Stretching zero-point energy of iodoborane

Consider the 3 bonds of iodoborane (SMILES BI), leaving out all other motion: 1 is B–I (2.115 Å, a = 1.4 Å⁻¹); 2 and 3 are B–H (1.182 Å, a = 1.68 Å⁻¹). With Δrᵢ a bond's extension and aᵢ its Morse parameter, let xᵢ = aᵢΔrᵢ ∈ ℝ, pᵢ = −i∂/∂xᵢ and yᵢ = 1 − exp(−xᵢ). Wilson's kinetic matrix and B3LYP/def2-TZVPP force constants, rounded and without couplings under 0.4%, give symmetric matrices g and f. In cm⁻¹, H = p·gp + y·fy, with

p·gp = 3.26p₁² + 51.5(p₂² + p₃²) − 3.3(p₁p₂ + p₁p₃) − 4.9p₂p₃,
y·fy = 30600y₁² + 35400(y₂² + y₃²) + 1000(y₁y₂ + y₁y₃).

Bound its lowest eigenvalue E. All claims are about this model, not about experiment.

Bounds, including any figure marked "at least", are rounded outwards (lower ones down, upper ones up); within lower bounds, ε and d·η/2 are rounded up, and the bonds' energies down, while the full N is shrunk slightly. The percentages below come from the printed numbers.

Uncoupled, each bond would be a Morse oscillator with energy √(gᵢᵢfᵢᵢ) − gᵢᵢ/4, in all 315.027 + 2·1337.347 = 2989.721. Since |2gᵢⱼpᵢpⱼ| ≤ ε(gᵢᵢpᵢ² + gⱼⱼpⱼ²) for ε = |gᵢⱼ|/√(gᵢᵢgⱼⱼ), and likewise for f, paying for the cross terms leaves the shares (0.744, 0.824, 0.824) of the gᵢᵢ and (0.968, 0.984, 0.984) of the fᵢᵢ. So E ≥ 267.42 + 2·1205.2 = 2677.82, and with one quantum in bond 1 the next level is at least 3209.05.

Completing a square with any vector field F(x) gives p·gp ≥ div F − F·g⁻¹F. Take F = N(y − η) for a matrix N with diagonal d, so that div F = Σdᵢ(1 − yᵢ), and put η = f⁻¹d/2. What remains is a quadratic form, and

E ≥ tr N − d·η/2 whenever f − Nᵀg⁻¹N ⪰ 0.

For N = diag(240.6, 1271.9, 1271.9) that matrix has the pivots 12200, 2710, 1.68, and E ≥ 2784.4 − 23.20. The choice N = √(gf) makes the matrix vanish. Its trace is half the sum of the harmonic frequencies 620.7, 2635.5, 2763.9, which before their rounding is at least 3010.069. It has d = (311.44, 1349.32, 1349.32) and η = (0.00447, 0.0190, 0.0190), whose unrounded values give d·η/2 ≤ 26.327. A rounded version that passes the test exactly is N = [311.43, −34.87, −34.87; −15.95, 1349.3, −32.65; −15.95, −32.65, 1349.3], which gives 2983.704.

From above, take the product of exp(−bᵢ(1 − mᵢ)xᵢ + bᵢyᵢ), with b = (96.88, 26.22, 26.22) and means ⟨y⟩ = m = (0.00454, 0.019, 0.019). Its energy is 1481.87 (kinetic) + 1481.67 (variances) + 26.36 (m·fm). Ritz's method multiplies it by polynomials in y. Each distance below is to the best opposite bound, 2983.76120 or 2983.76179, relative to the anharmonic correction 26.327.

method | bound | distance | time
N diagonal | ≥ 2761.20 | 845% | 20 ms
N full (9 entries) | ≥ 2983.742 | 0.075% | 2 ms
degree 0 (1 function) | ≤ 2990.0 | 24% | 20 ms
degree 2 (10 functions) | ≤ 2983.88 | 0.45% | 20 ms
degree 4 (35 functions) | ≤ 2983.7631 | 0.0072% | 20 ms
degree 6 (84 functions) | ≤ 2983.76179 | 0.0022% | 20 ms

Temple's inequality, with the variance 0.1295 at degree 6 and the next level's bound 3209.05, gives E ≥ 2983.76120. That beats the full N. So 2983.76120 ≤ E ≤ 2983.76179 for iodoborane, and the uncoupled value is too high by at least 5.9.

Forcing some entries of N to zero, and maximizing its trace again, shows what the 2 kinds of pair with the largest |NᵢⱼNⱼᵢ| are worth; the loss is the fall in the lower bound. Couplings are relative to the geometric mean of the diagonal, and the correlation of the y's is the Ritz state's.

pairs | bonds | in g | in f | correlation | loss
(2,3) | B–H, B–H | −0.048 | 0 | −0.024 | 64
(1,2) (1,3) | B–I, B–H | −0.127 | 0.015 | −0.057 | 110

For other masses, recalculate the full N, and the Ritz value at degree 6 with b and m adapted to the new g. A deuteron on bond 2 makes g₂₂ = 27.91 and 2631.120 ≤ E ≤ 2631.146.

Gaps and ratios use the printed bounds unless stated. Intermediate decimals and uncertified values are each rounded from full precision. The final lower bound is from Temple's inequality. The rounded N that is printed proves less.